What the relaxed density matrices get wrong

Example 1: thioketene, in 6-31G

Thioketene (C₂H₂S, SMILES C=C=S, with its heavy atoms numbered from the left). Its nuclei are fixed at these points, in Å:
C1 0 0 1.741
C2 0 0 0.448
S 0 0 −1.109
H4 0 −0.917 2.305
H5 0 0.917 2.305
We keep 16 electrons in 28 localized RHF/6-31G orbitals, and freeze 14 core electrons. Filled in Hartree–Fock: 1 = σ(C1–C2), 2 = πx(C1–C2), 3 = σ(C1–H4), 4 = σ(C1–H5), 5 = σ(C2–S), 6 = πy(C2–S), 7 = s(S), 8 = px(S). Empty: 9 = σ*(C1–C2), 10 = πx*(C1–C2), 11 = σ*(C1–H4), 12 = σ*(C1–H5), 13 = σ*(C2–S), 14 = πy*(C2–S). Outer (empty, and beyond the valence shells): 15–18 = s, px, py, pz on C1; 19–22 = s, px, py, pz on C2; 23–26 = s, px, py, pz on S; 27 = s on H4; 28 = s on H5.

H is the Hamiltonian in these orbitals, defined by its integrals rounded to doubles, and E₀ is its lowest singlet energy, in this finite basis and not the continuum. Energies are in millihartree, measured from the Hartree–Fock energy, rounded to −474.28850 hartree. Hartree–Fock means the solution that our iterations reach, which need not be the lowest. Bounds are proved, rounding errors included, and other numbers are only computed. The bounds are rounded outwards, and the windows between them come from the printed numbers. A solve can stop short of its optimum, usually by under 0.1 millihartree, so two solves of the same program can differ slightly.

A lower bound L comes from a semidefinite program that writes H − L as a sum of squares, plus terms that vanish at this electron number and spin. The P, Q and G conditions supply the squares O†O in which O is a sum of terms a_p a_q (P), of terms a†_p a†_q (Q), or of terms a†_p a_q and a constant (G). The T2′ condition supplies (C + u)†(C + u) + (C + v)(C + v)†, whose three-body parts cancel. Here C is a sum of cubic terms a†_p a_q a_r, and u and v are sums of single annihilators. The T1 condition supplies C†C + CC† with C a sum of terms a_p a_q a_r. For a singlet, T1 and T2′ each split by the spin of C, into a doublet and a quartet part. The quartet part of T2′ has no u or v, so it is plain T2. The dual program minimizes the energy over one- and two-electron density matrices that give the vanishing terms a zero mean and no allowed square a negative one. No real state need have these relaxed density matrices. A square's mean is a quadratic form in its coefficients, so each condition says that this form's matrix has no negative eigenvalue. To write it, we normal-order the terms with respect to Hartree–Fock, and count distinct products of spin-orbital operators as orthonormal.

An upper bound comes from a trial state, for which we try two or more choices of orbitals and starting point, suggested by a rough solve with the whole T2′ doublet, and keep the most promising. Apart from the bound, we compute the state's second-order perturbation correction, from a random sample of its terms if there are too many to sum. After the rough solve, each solve starts near the trial state's density matrices or from an earlier solution, so a relaxed value that hardly affects the lower bound can stay too close to the trial state's.

A selected-CI trial state of about 2 million determinants in localized orbitals gives E₀ ≤ −262.4, and second-order perturbation theory would lower its energy by 1.7. In the tables of lower bounds, each row adds its own conditions to P, Q and G. T2′ there means its doublet part. Some rows restrict the index triples pqr of C, but not u and v. Occupied means filled in Hartree–Fock, and outer orbitals are the empty ones beyond the valence shells. Before the bound comes the lowest eigenvalue of the added matrix at the relaxed density matrices of P, Q and G, in thousandths. A negative eigenvalue is a violation, and any above −0.05 is shown as 0.
conditions | T2′ triples | lowest eigenvalue | E₀ ≥ | window
(a) P, Q and G alone | 0 | – | −351.4 | 89.0
(b) T1 | – | −14.3 | −327.7 | 65.3
(c) T2′ with at least two indices occupied | 4352 | −37.4 | −310.8 | 48.4
(d) T2′ with at most one outer index | 10976 | −43.7 | −279.0 | 16.6
(e) T2′ in full | 21952 | −45.4 | −266.9 | 4.5

To see how each relaxation gets below the truth, we compare its density matrices with the trial state's, which are themselves only approximate. Write H as its Hartree–Fock energy plus the Fock operator and the repulsion, both normal-ordered with respect to Hartree–Fock. The class (pq|rs) holds the repulsion's terms that move one electron from q to p and another from s to r, and their adjoints, where f is a filled spin orbital and e an empty one. These are their means.
part of H | trial state | (a) | (b) | (c) | (d) | (e)
Fock operator | 318.6 | 463.9 | 435.9 | 446.4 | 366.3 | 338.4
(fe|fe), double excitations | −502.9 | −681.8 | −635.2 | −589.8 | −538.9 | −514.8
(fe|ef), exchange between a hole and a particle | 110.9 | 171.3 | 153.2 | 153.7 | 124.2 | 114.7
(ff|ee), attraction between a hole and a particle | −346.8 | −959.3 | −822.8 | −663.1 | −439.7 | −373.4
(ff|ff), scattering of two holes | 91.8 | 348.8 | 299.8 | 206.2 | 122.2 | 98.9
(ee|ee), scattering of two particles | 96.5 | 357.4 | 290.1 | 216.1 | 127.9 | 104.0
(ff|fe), a hole making a particle–hole pair | −6.3 | −10.8 | −18.3 | −17.6 | −11.0 | −7.9
(ee|fe), a particle making a particle–hole pair | −24.3 | −40.9 | −30.0 | −62.7 | −30.1 | −26.7
total, before rounding | −262.4 | −351.5 | −327.3 | −310.7 | −279.0 | −266.9
A total can fall slightly below its proved lower bound, as the relaxed density matrices aren't fully converged.

The Fock operator charges for moving electrons. These are the changes in occupation from Hartree–Fock, in thousandths, for some of the orbitals.
orbital | trial state | (a) | (b) | (c) | (d) | (e)
1 σ(C1–C2) | −26 | −35 | −33 | −28 | −28 | −28
2 πx(C1–C2) | −79 | −124 | −116 | −146 | −98 | −83
3 σ(C1–H4) | −31 | −42 | −40 | −36 | −34 | −33
5 σ(C2–S) | −30 | −37 | −37 | −32 | −31 | −31
6 πy(C2–S) | −85 | −104 | −106 | −106 | −90 | −89
7 s(S) | −19 | −28 | −27 | −24 | −20 | −20
8 px(S) | −34 | −87 | −73 | −102 | −56 | −37
9 σ*(C1–C2) | 21 | 30 | 27 | 30 | 23 | 22
10 πx*(C1–C2) | 89 | 111 | 108 | 129 | 99 | 94
11 σ*(C1–H4) | 22 | 35 | 32 | 33 | 25 | 24
13 σ*(C2–S) | 32 | 46 | 45 | 47 | 36 | 34
14 πy*(C2–S) | 84 | 127 | 123 | 135 | 95 | 90
15 outer s(C1) | 2.8 | 4.9 | 4.9 | 4.6 | 4.0 | 3.0
16 outer px(C1) | 6.7 | 9.7 | 9.9 | 9.5 | 8.6 | 7.2
23 outer s(S) | 8 | 17 | 14 | 13 | 12 | 8
24 outer px(S) | 9 | 15 | 13 | 14 | 12 | 10
27 outer s(H4) | 2.6 | 4.1 | 4.8 | 4.1 | 3.6 | 2.8

Next we sort the amplitudes ⟨a†_a↑ a†_b↓ a_j↓ a_i↑⟩ of the double excitations by their size in the trial state. The entries are the sums of their squares, in thousandths.
size (leaving out those under 0.0003) | number | trial state | (a) | (b) | (c) | (d) | (e)
over 0.03 | 14 | 70.6 | 103 | 91.0 | 85.1 | 74.1 | 71.9
0.01 to 0.03 | 115 | 31.3 | 69.4 | 55.5 | 46.3 | 37.0 | 33.1
0.003 to 0.01 | 725 | 20.4 | 72.8 | 51.0 | 38.2 | 26.4 | 22.2
0.001 to 0.003 | 1375 | 4.28 | 23.6 | 16.9 | 9.08 | 6.26 | 4.94
0.0003 to 0.001 | 2692 | 0.96 | 12 | 6.7 | 2.5 | 1.6 | 1.2

Last, in each class, some of the single means that P, Q and G get most wrong. Each is of a†_p↑ a†_r↓ a_s↓ a_q↑, normal-ordered and in thousandths, and comes after its coefficient (pq|rs) in H.

Double excitations:
p,q,r,s | (pq|rs) | trial state | (a) | (b) | (c) | (d) | (e)
1,14,5,14: σ(C1–C2), πy*(C2–S), σ(C2–S), πy*(C2–S) | 21 | −11.6 | −35.0 | −28.2 | −21.0 | −13.0 | −12.1
3,10,4,10: σ(C1–H4), πx*(C1–C2), σ(C1–H5), πx*(C1–C2) | 12 | −6.0 | −29.0 | −16.0 | −14.0 | −8.0 | −6.5
6,14,8,10: πy(C2–S), πy*(C2–S), px(S), πx*(C1–C2) | −50 | 42.0 | 71.7 | 58.2 | 51.4 | 45.8 | 43.0
8,13,8,13: px(S), σ*(C2–S), px(S), σ*(C2–S) | 24 | −16.8 | −44.4 | −31.4 | −21.4 | −18.7 | −18.0
8,23,8,23: px(S), outer s(S), px(S), outer s(S) | 23 | −18.2 | −40.9 | −32.0 | −23.2 | −22.4 | −19.3

Exchange between a hole and a particle:
p,q,r,s | (pq|rs) | trial state | (a) | (b) | (c) | (d) | (e)
6,14,10,8: πy(C2–S), πy*(C2–S), πx*(C1–C2), px(S) | −50 | −11.1 | −17.8 | −15.5 | −14.8 | −12.7 | −11.3
8,10,10,8: px(S), πx*(C1–C2), πx*(C1–C2), px(S) | 41 | 6.5 | 11.3 | 9.8 | 10.9 | 8.3 | 7.1

Attraction between a hole and a particle:
p,q,r,s | (pq|rs) | trial state | (a) | (b) | (c) | (d) | (e)
2,2,10,10: πx(C1–C2), πx(C1–C2), πx*(C1–C2), πx*(C1–C2) | 458 | −25.9 | −38.9 | −36.0 | −38.1 | −28.6 | −27.0
2,2,14,14: πx(C1–C2), πx(C1–C2), πy*(C2–S), πy*(C2–S) | 377 | −3.2 | −17.9 | −19.8 | −12.0 | −4.3 | −3.3
8,8,10,10: px(S), px(S), πx*(C1–C2), πx*(C1–C2) | 277 | −3.9 | −17.5 | −12.5 | −10.7 | −5.7 | −4.3

Scattering of two holes:
p,q,r,s | (pq|rs) | trial state | (a) | (b) | (c) | (d) | (e)
2,2,6,6: πx(C1–C2), πx(C1–C2), πy(C2–S), πy(C2–S) | 281 | 3.0 | 16.3 | 15.2 | 11.1 | 4.8 | 3.5
2,2,8,8: πx(C1–C2), πx(C1–C2), px(S), px(S) | 241 | 2.0 | 18.8 | 14.8 | 19.0 | 6.9 | 2.6
3,3,8,8: σ(C1–H4), σ(C1–H4), px(S), px(S) | 176 | 0.5 | 10.4 | 6.5 | 3.1 | 1.6 | 0.8

Scattering of two particles:
p,q,r,s | (pq|rs) | trial state | (a) | (b) | (c) | (d) | (e)
10,10,10,10: πx*(C1–C2), πx*(C1–C2), πx*(C1–C2), πx*(C1–C2) | 475 | 26.8 | 40.8 | 37.2 | 33.1 | 28.4 | 27.4
10,10,13,13: πx*(C1–C2), πx*(C1–C2), σ*(C2–S), σ*(C2–S) | 372 | 2.7 | 9.4 | 8.1 | 5.4 | 3.2 | 3.0
10,10,14,14: πx*(C1–C2), πx*(C1–C2), πy*(C2–S), πy*(C2–S) | 403 | 5.7 | 18.6 | 17.5 | 14.4 | 6.6 | 6.2
14,14,14,14: πy*(C2–S), πy*(C2–S), πy*(C2–S), πy*(C2–S) | 482 | 23.0 | 36.1 | 38.7 | 32.6 | 25.2 | 23.6

A hole making a particle–hole pair:
p,q,r,s | (pq|rs) | trial state | (a) | (b) | (c) | (d) | (e)
2,8,14,6: πx(C1–C2), px(S), πy*(C2–S), πy(C2–S) | 9 | −0.9 | −5.7 | −3.5 | −8.1 | −2.5 | −1.3
6,14,8,8: πy(C2–S), πy*(C2–S), px(S), px(S) | −55 | 1.9 | 7.4 | 5.4 | 8.4 | 3.5 | 2.4
8,8,8,10: px(S), px(S), px(S), πx*(C1–C2) | 58 | −2.0 | −7.1 | −4.8 | −5.3 | −3.3 | −2.3

A particle making a particle–hole pair:
p,q,r,s | (pq|rs) | trial state | (a) | (b) | (c) | (d) | (e)
2,10,14,14: πx(C1–C2), πx*(C1–C2), πy*(C2–S), πy*(C2–S) | −90 | 1.8 | 4.6 | 3.3 | 8.8 | 2.4 | 2.1
6,14,10,10: πy(C2–S), πy*(C2–S), πx*(C1–C2), πx*(C1–C2) | 88 | −0.6 | −3.2 | −2.7 | −3.1 | −0.9 | −0.9

With P, Q and G alone, 13 of the 22 errors here that have a nonzero coefficient lower the energy. Over whole classes, that relaxation's errors are 145.3 in the Fock operator, −178.9 in the double excitations, 60.4 in the exchange, −612.5 + 257.0 + 260.9 = −94.6 in the attraction and scattering together, and −4.5 − 16.6 = −21.1 in the last two classes.

Example 2: thioketene with its C1–H5 bond stretched to 1.25 Å, in 6-31G

The definitions and methods carry over from above, with every symbol now referring to this example.

Thioketene (C₂H₂S, SMILES C=C=S, with its heavy atoms numbered from the left), with its C1–H5 bond stretched from 1.08 to 1.25 Å. Its nuclei are fixed at these points, in Å:
C1 −0.021 1.738 0
C2 −0.009 0.445 0
S 0.005 −1.112 0
H4 −0.942 2.293 0
H5 1.038 2.402 0
We keep 16 electrons in 28 localized RHF/6-31G orbitals, and freeze 14 core electrons. Filled in Hartree–Fock: 1 = σ(C1–C2), 2 = πz(C1–C2), 3 = σ(C1–H4), 4 = σ(C1–H5), 5 = σ(C2–S), 6 = π(C2–S), 7 = s(S), 8 = pz(S). Empty: 9 = σ*(C1–C2), 10 = πz*(C1–C2), 11 = σ*(C1–H4), 12 = σ*(C1–H5), 13 = σ*(C2–S), 14 = π*(C2–S). Outer (empty, and beyond the valence shells): 15–18 = s, px, py, pz on C1; 19–22 = s, px, py, pz on C2; 23–26 = s, px, py, pz on S; 27 = s on H4; 28 = s on H5.

Energies are in millihartree, measured from the Hartree–Fock energy, rounded to −474.27211 hartree.

A selected-CI trial state of about 2 million determinants in localized orbitals gives E₀ ≤ −267.4, and second-order perturbation theory would lower its energy by 1.6.
conditions | T2′ triples | lowest eigenvalue | E₀ ≥ | window
(a) P, Q and G alone | 0 | – | −358.4 | 91.0
(b) T2 quartet | – | −16.3 | −328.0 | 60.6
(c) T2′ with q and r occupied | 1792 | −33.2 | −332.6 | 65.2
(d) T2′ with at least two indices occupied | 4352 | −39.2 | −317.3 | 49.9
(e) T2′ in full | 21952 | −48.2 | −272.2 | 4.8

part of H | trial state | (a) | (b) | (c) | (d) | (e)
Fock operator | 326.5 | 476.7 | 453.9 | 480.4 | 460.6 | 347.6
(fe|fe), double excitations | −511.8 | −694.0 | −632.8 | −623.5 | −600.4 | −524.3
(fe|ef), exchange between a hole and a particle | 114.3 | 177.7 | 154.5 | 172.4 | 159.1 | 118.3
(ff|ee), attraction between a hole and a particle | −362.1 | −1003.3 | −845.6 | −901.1 | −697.6 | −390.4
(ff|ff), scattering of two holes | 95.7 | 364.5 | 289.9 | 311.4 | 217.2 | 103.2
(ee|ee), scattering of two particles | 101.3 | 374.4 | 300.3 | 326.5 | 228.1 | 109.1
(ff|fe), a hole making a particle–hole pair | −6.0 | −11.4 | −9.6 | −20.1 | −18.7 | −7.7
(ee|fe), a particle making a particle–hole pair | −25.4 | −42.9 | −38.4 | −78.4 | −65.6 | −28.0
total, before rounding | −267.4 | −358.4 | −327.9 | −332.5 | −317.2 | −272.1

These are the changes in occupation from Hartree–Fock, in thousandths, for some of the orbitals.
orbital | trial state | (a) | (b) | (c) | (d) | (e)
1 σ(C1–C2) | −26 | −35 | −35 | −30 | −29 | −28
2 πz(C1–C2) | −80 | −128 | −120 | −161 | −152 | −84
3 σ(C1–H4) | −31 | −43 | −42 | −37 | −36 | −33
4 σ(C1–H5) | −43 | −56 | −57 | −50 | −51 | −46
5 σ(C2–S) | −30 | −37 | −37 | −33 | −32 | −31
6 π(C2–S) | −86 | −106 | −107 | −102 | −108 | −90
7 s(S) | −19 | −29 | −29 | −25 | −24 | −20
8 pz(S) | −34 | −89 | −77 | −126 | −106 | −38
9 σ*(C1–C2) | 21 | 30 | 28 | 33 | 30 | 22
10 πz*(C1–C2) | 90 | 113 | 113 | 136 | 131 | 95
11 σ*(C1–H4) | 22 | 36 | 33 | 36 | 34 | 24
12 σ*(C1–H5) | 35 | 54 | 52 | 56 | 53 | 38
13 σ*(C2–S) | 32 | 46 | 45 | 51 | 48 | 34
14 π*(C2–S) | 84 | 131 | 130 | 143 | 138 | 91
15 outer s(C1) | 2.8 | 4.9 | 4.4 | 4.8 | 4.7 | 3.0
16 outer px(C1) | 3.0 | 4.7 | 4.2 | 4.5 | 4.4 | 3.3
23 outer s(S) | 8 | 17 | 14 | 15 | 14 | 8
24 outer px(S) | 6 | 11 | 10 | 11 | 10 | 6
27 outer s(H4) | 2.6 | 4.2 | 4.2 | 4.0 | 4.1 | 2.8

Next we sort the amplitudes ⟨a†_a↑ a†_b↓ a_j↓ a_i↑⟩ of the double excitations by their size in the trial state.
size (leaving out those under 0.0003) | number | trial state | (a) | (b) | (c) | (d) | (e)
over 0.03 | 14 | 74.7 | 108 | 95.8 | 94.2 | 89.6 | 76.1
0.01 to 0.03 | 120 | 33.2 | 74.3 | 56.7 | 54.8 | 49.5 | 35.2
0.003 to 0.01 | 724 | 20.2 | 74.5 | 48.6 | 47.3 | 38.4 | 22.1
0.001 to 0.003 | 1438 | 4.44 | 25.3 | 16.0 | 11.7 | 9.62 | 5.16
0.0003 to 0.001 | 2685 | 0.95 | 12 | 5.6 | 3.5 | 2.7 | 1.2

Last, in each class, some of the single means that P, Q and G get most wrong.

Double excitations:
p,q,r,s | (pq|rs) | trial state | (a) | (b) | (c) | (d) | (e)
1,14,5,14: σ(C1–C2), π*(C2–S), σ(C2–S), π*(C2–S) | 21 | −11.5 | −34.9 | −21.2 | −26.4 | −20.8 | −11.9
3,11,3,11: σ(C1–H4), σ*(C1–H4), σ(C1–H4), σ*(C1–H4) | 155 | −77.3 | −99.6 | −89.2 | −91.7 | −86.7 | −77.9
3,10,4,10: σ(C1–H4), πz*(C1–C2), σ(C1–H5), πz*(C1–C2) | 12 | −6.3 | −31.3 | −18.8 | −21.1 | −14.8 | −6.8
6,14,8,10: π(C2–S), π*(C2–S), pz(S), πz*(C1–C2) | −49 | 41.6 | 71.6 | 58.8 | 54.8 | 50.7 | 42.6
8,13,8,13: pz(S), σ*(C2–S), pz(S), σ*(C2–S) | 24 | −16.9 | −44.2 | −33.6 | −21.7 | −21.4 | −18.0
8,23,8,23: pz(S), outer s(S), pz(S), outer s(S) | 23 | −18.2 | −40.8 | −30.6 | −24.7 | −23.2 | −19.3

Exchange between a hole and a particle:
p,q,r,s | (pq|rs) | trial state | (a) | (b) | (c) | (d) | (e)
2,10,14,4: πz(C1–C2), πz*(C1–C2), π*(C2–S), σ(C1–H5) | −34 | −4.9 | −9.7 | −7.1 | −10.4 | −8.1 | −5.0
6,14,10,8: π(C2–S), π*(C2–S), πz*(C1–C2), pz(S) | −49 | −11.0 | −18.0 | −14.0 | −14.7 | −14.7 | −11.3
8,10,10,8: pz(S), πz*(C1–C2), πz*(C1–C2), pz(S) | 41 | 6.4 | 11.8 | 9.3 | 14.6 | 10.9 | 7.1

Attraction between a hole and a particle:
p,q,r,s | (pq|rs) | trial state | (a) | (b) | (c) | (d) | (e)
2,2,14,14: πz(C1–C2), πz(C1–C2), π*(C2–S), π*(C2–S) | 377 | −3.3 | −18.2 | −17.3 | −16.9 | −12.4 | −3.3
8,8,10,10: pz(S), pz(S), πz*(C1–C2), πz*(C1–C2) | 277 | −3.9 | −17.5 | −14.2 | −16.4 | −10.9 | −4.3

Scattering of two holes:
p,q,r,s | (pq|rs) | trial state | (a) | (b) | (c) | (d) | (e)
2,2,6,6: πz(C1–C2), πz(C1–C2), π(C2–S), π(C2–S) | 282 | 3.0 | 16.8 | 15.6 | 16.6 | 11.5 | 3.5
2,2,8,8: πz(C1–C2), πz(C1–C2), pz(S), pz(S) | 241 | 2.0 | 18.7 | 15.5 | 21.5 | 19.6 | 2.6

Scattering of two particles:
p,q,r,s | (pq|rs) | trial state | (a) | (b) | (c) | (d) | (e)
10,10,10,10: πz*(C1–C2), πz*(C1–C2), πz*(C1–C2), πz*(C1–C2) | 475 | 26.8 | 41.1 | 34.7 | 36.3 | 33.1 | 27.4
10,10,14,14: πz*(C1–C2), πz*(C1–C2), π*(C2–S), π*(C2–S) | 403 | 5.8 | 19.4 | 18.5 | 20.1 | 15.1 | 6.3
14,14,14,14: π*(C2–S), π*(C2–S), π*(C2–S), π*(C2–S) | 479 | 22.9 | 36.1 | 35.7 | 35.0 | 32.5 | 23.5

A hole making a particle–hole pair:
p,q,r,s | (pq|rs) | trial state | (a) | (b) | (c) | (d) | (e)
2,8,14,6: πz(C1–C2), pz(S), π*(C2–S), π(C2–S) | 8 | −0.9 | −6.2 | −4.0 | −11.6 | −8.6 | −1.3
6,14,8,8: π(C2–S), π*(C2–S), pz(S), pz(S) | −55 | 1.9 | 7.9 | 5.8 | 10.9 | 8.9 | 2.4

A particle making a particle–hole pair:
p,q,r,s | (pq|rs) | trial state | (a) | (b) | (c) | (d) | (e)
1,14,14,13: σ(C1–C2), π*(C2–S), π*(C2–S), σ*(C2–S) | 18 | −0.4 | −2.9 | −1.2 | −2.4 | −2.0 | −0.5
2,14,14,10: πz(C1–C2), π*(C2–S), π*(C2–S), πz*(C1–C2) | −10 | 1.5 | 4.8 | 4.8 | 12.3 | 9.7 | 2.1
6,14,10,10: π(C2–S), π*(C2–S), πz*(C1–C2), πz*(C1–C2) | 88 | −0.6 | −3.3 | −3.2 | −4.2 | −3.2 | −0.8
8,10,14,24: pz(S), πz*(C1–C2), π*(C2–S), outer px(S) | 13 | 0.1 | −2.5 | −1.4 | −4.4 | −2.6 | 0.0

With P, Q and G alone, 14 of the 22 errors here that have a nonzero coefficient lower the energy. Over whole classes, that relaxation's errors are 150.2 in the Fock operator, −182.2 in the double excitations, 63.4 in the exchange, −641.2 + 268.8 + 273.1 = −99.3 in the attraction and scattering together, and −5.4 − 17.5 = −22.9 in the last two classes.

Example 3: the cyanomethyl anion, in 6-31G

The definitions and methods carry over from above, with every symbol now referring to this example.

The cyanomethyl anion (C₂H₂N⁻, SMILES N#C[CH2-], with its heavy atoms numbered from the left). Its nuclei are fixed at these points, in Å:
N −1.35 0.004 0
C2 −0.171 −0.028 0
C3 1.173 0.072 0
H4 1.718 −0.146 −0.919
H5 1.718 −0.146 0.919
We keep 16 electrons in 28 localized RHF/6-31G orbitals, and freeze 6 core electrons. Filled in Hartree–Fock: 1 = sp(N), 2 = σ(N–C2), 3 = πz(N–C2), 4 = π(N–C2), 5 = σ(C2–C3), 6 = π(C2–C3), 7 = σ(C3–H4), 8 = σ(C3–H5). Empty: 9 = πz*(N–C2), 10 = σ*(N–C2), 11 = π*(N–C2–C3), 12 = σ*(C2–C3), 13 = σ*(C3–H4), 14 = σ*(C3–H5). Outer (empty, and beyond the valence shells): 15–18 = s, px, py, pz on N; 19–22 = s, px, py, pz on C2; 23–26 = s, px, py, pz on C3; 27 = s on H4; 28 = s on H5.

Energies are in millihartree, measured from the Hartree–Fock energy, rounded to −131.22705 hartree.

A selected-CI trial state of about 2 million determinants in localized orbitals gives E₀ ≤ −309.3, and second-order perturbation theory would lower its energy by 2.3.
conditions | T2′ triples | lowest eigenvalue | E₀ ≥ | window
(a) P, Q and G alone | 0 | – | −408.7 | 99.4
(b) T1 | – | −14.8 | −383.3 | 74.0
(c) T2′ with at most one outer index | 10976 | −43.4 | −329.9 | 20.6
(d) T2′ in full | 21952 | −45.3 | −315.2 | 5.9

part of H | trial state | (a) | (b) | (c) | (d)
Fock operator | 353.9 | 519.5 | 490.0 | 414.1 | 378.5
(fe|fe), double excitations | −599.7 | −803.7 | −753.6 | −645.2 | −616.0
(fe|ef), exchange between a hole and a particle | 135.2 | 204.0 | 184.9 | 152.7 | 140.4
(ff|ee), attraction between a hole and a particle | −369.8 | −1058.8 | −908.5 | −479.7 | −402.0
(ff|ff), scattering of two holes | 97.5 | 388.9 | 334.4 | 133.2 | 106.4
(ee|ee), scattering of two particles | 102.4 | 395.7 | 319.1 | 139.0 | 111.4
(ff|fe), a hole making a particle–hole pair | −5.3 | −15.3 | −22.6 | −12.7 | −7.4
(ee|fe), a particle making a particle–hole pair | −23.6 | −39.0 | −26.9 | −31.4 | −26.4
total, before rounding | −309.4 | −408.6 | −383.1 | −329.8 | −315.1

These are the changes in occupation from Hartree–Fock, in thousandths, for some of the orbitals.
orbital | trial state | (a) | (b) | (c) | (d)
1 sp(N) | −25 | −41 | −39 | −28 | −28
2 σ(N–C2) | −20 | −26 | −26 | −21 | −22
3 πz(N–C2) | −75 | −91 | −93 | −79 | −79
4 π(N–C2) | −59 | −92 | −87 | −72 | −63
5 σ(C2–C3) | −27 | −37 | −35 | −29 | −29
6 π(C2–C3) | −45 | −106 | −94 | −80 | −51
7 σ(C3–H4) | −30 | −41 | −39 | −33 | −32
9 πz*(N–C2) | 71 | 100 | 99 | 80 | 75
10 σ*(N–C2) | 21 | 31 | 29 | 24 | 23
11 π*(N–C2–C3) | 73 | 99 | 94 | 86 | 79
12 σ*(C2–C3) | 22 | 36 | 32 | 25 | 24
13 σ*(C3–H4) | 23 | 39 | 36 | 27 | 25
15 outer s(N) | 8 | 11 | 10 | 9 | 8
16 outer px(N) | 9 | 15 | 13 | 11 | 10
19 outer s(C2) | 4.1 | 9.8 | 8.9 | 6.9 | 4.7
20 outer px(C2) | 2.9 | 6.0 | 5.3 | 4.4 | 3.3
27 outer s(H4) | 3.4 | 6.6 | 7.6 | 5.0 | 3.8

Next we sort the amplitudes ⟨a†_a↑ a†_b↓ a_j↓ a_i↑⟩ of the double excitations by their size in the trial state.
size (leaving out those under 0.0003) | number | trial state | (a) | (b) | (c) | (d)
over 0.03 | 20 | 68.0 | 109 | 95.5 | 74.6 | 69.9
0.01 to 0.03 | 116 | 25.8 | 55.4 | 45.5 | 29.9 | 27.4
0.003 to 0.01 | 730 | 20.0 | 71.4 | 50.6 | 26.4 | 22.1
0.001 to 0.003 | 1697 | 5.41 | 30.0 | 20.5 | 7.92 | 6.43
0.0003 to 0.001 | 3602 | 1.21 | 13.9 | 8.29 | 2.16 | 1.63

Last, in each class, some of the single means that P, Q and G get most wrong.

Double excitations:
p,q,r,s | (pq|rs) | trial state | (a) | (b) | (c) | (d)
1,9,1,9: sp(N), πz*(N–C2), sp(N), πz*(N–C2) | 57 | −35.9 | −63.0 | −49.5 | −45.4 | −37.0
1,11,1,11: sp(N), π*(N–C2–C3), sp(N), π*(N–C2–C3) | 37 | −21.0 | −42.5 | −32.2 | −28.5 | −21.9
3,9,4,11: πz(N–C2), πz*(N–C2), π(N–C2), π*(N–C2–C3) | 110 | −69.2 | −90.7 | −85.0 | −71.7 | −70.4
3,12,5,9: πz(N–C2), σ*(C2–C3), σ(C2–C3), πz*(N–C2) | −19 | 15.8 | 35.5 | 30.7 | 16.8 | 16.4
5,9,5,9: σ(C2–C3), πz*(N–C2), σ(C2–C3), πz*(N–C2) | 32 | −14.4 | −37.1 | −23.8 | −18.2 | −15.4
6,11,6,11: π(C2–C3), π*(N–C2–C3), π(C2–C3), π*(N–C2–C3) | 76 | −66.8 | −105.5 | −91.9 | −75.0 | −68.3
6,11,7,9: π(C2–C3), π*(N–C2–C3), σ(C3–H4), πz*(N–C2) | −17 | 10.1 | 29.6 | 19.5 | 13.3 | 11.0
7,13,7,13: σ(C3–H4), σ*(C3–H4), σ(C3–H4), σ*(C3–H4) | 155 | −80.4 | −102.9 | −92.4 | −82.6 | −81.1

Exchange between a hole and a particle:
p,q,r,s | (pq|rs) | trial state | (a) | (b) | (c) | (d)
3,9,11,4: πz(N–C2), πz*(N–C2), π*(N–C2–C3), π(N–C2) | 110 | 12.8 | 17.0 | 15.8 | 13.7 | 12.4
3,11,11,3: πz(N–C2), π*(N–C2–C3), π*(N–C2–C3), πz(N–C2) | 13 | −2.2 | −6.0 | −5.7 | −2.6 | −2.2
6,11,9,8: π(C2–C3), π*(N–C2–C3), πz*(N–C2), σ(C3–H5) | 17 | 2.1 | 7.2 | 4.8 | 3.1 | 2.5
6,11,11,6: π(C2–C3), π*(N–C2–C3), π*(N–C2–C3), π(C2–C3) | 76 | 4.8 | 9.1 | 7.3 | 6.9 | 5.3

Attraction between a hole and a particle:
p,q,r,s | (pq|rs) | trial state | (a) | (b) | (c) | (d)
4,4,11,11: π(N–C2), π(N–C2), π*(N–C2–C3), π*(N–C2–C3) | 464 | −11.2 | −23.3 | −19.7 | −13.4 | −12.3
6,6,9,9: π(C2–C3), π(C2–C3), πz*(N–C2), πz*(N–C2) | 299 | −1.2 | −14.5 | −14.1 | −1.7 | −1.2
6,6,11,11: π(C2–C3), π(C2–C3), π*(N–C2–C3), π*(N–C2–C3) | 365 | −7.5 | −25.3 | −19.7 | −10.8 | −8.2

Scattering of two holes:
p,q,r,s | (pq|rs) | trial state | (a) | (b) | (c) | (d)
3,3,6,6: πz(N–C2), πz(N–C2), π(C2–C3), π(C2–C3) | 274 | 1.3 | 15.4 | 12.5 | 4.2 | 1.8
4,4,6,6: π(N–C2), π(N–C2), π(C2–C3), π(C2–C3) | 260 | 1.6 | 17.5 | 14.0 | 5.7 | 2.2
6,6,6,6: π(C2–C3), π(C2–C3), π(C2–C3), π(C2–C3) | 484 | 10.5 | 26.1 | 24.8 | 14.0 | 11.1

Scattering of two particles:
p,q,r,s | (pq|rs) | trial state | (a) | (b) | (c) | (d)
9,9,9,9: πz*(N–C2), πz*(N–C2), πz*(N–C2), πz*(N–C2) | 557 | 19.3 | 31.0 | 29.7 | 21.2 | 20.3
11,11,11,11: π*(N–C2–C3), π*(N–C2–C3), π*(N–C2–C3), π*(N–C2–C3) | 503 | 15.5 | 31.4 | 28.3 | 18.4 | 16.4

A hole making a particle–hole pair:
p,q,r,s | (pq|rs) | trial state | (a) | (b) | (c) | (d)
4,6,11,6: π(N–C2), π(C2–C3), π*(N–C2–C3), π(C2–C3) | −14 | −1.6 | 2.0 | 0.1 | −0.9 | −1.4
6,6,6,11: π(C2–C3), π(C2–C3), π(C2–C3), π*(N–C2–C3) | 72 | −1.9 | −10.1 | −6.3 | −5.2 | −2.5

A particle making a particle–hole pair:
p,q,r,s | (pq|rs) | trial state | (a) | (b) | (c) | (d)
3,9,11,11: πz(N–C2), πz*(N–C2), π*(N–C2–C3), π*(N–C2–C3) | −24 | 2.8 | 4.8 | 4.1 | 3.4 | 3.1
5,11,11,12: σ(C2–C3), π*(N–C2–C3), π*(N–C2–C3), σ*(C2–C3) | 22 | −0.8 | −2.6 | −1.9 | −1.1 | −0.9
6,11,11,11: π(C2–C3), π*(N–C2–C3), π*(N–C2–C3), π*(N–C2–C3) | −55 | 1.1 | 4.5 | 3.2 | 2.1 | 1.4

With P, Q and G alone, 17 of the 25 errors here that have a nonzero coefficient lower the energy. Over whole classes, that relaxation's errors are 165.6 in the Fock operator, −204.0 in the double excitations, 68.8 in the exchange, −689.0 + 291.4 + 293.3 = −104.3 in the attraction and scattering together, and −10.0 − 15.4 = −25.4 in the last two classes.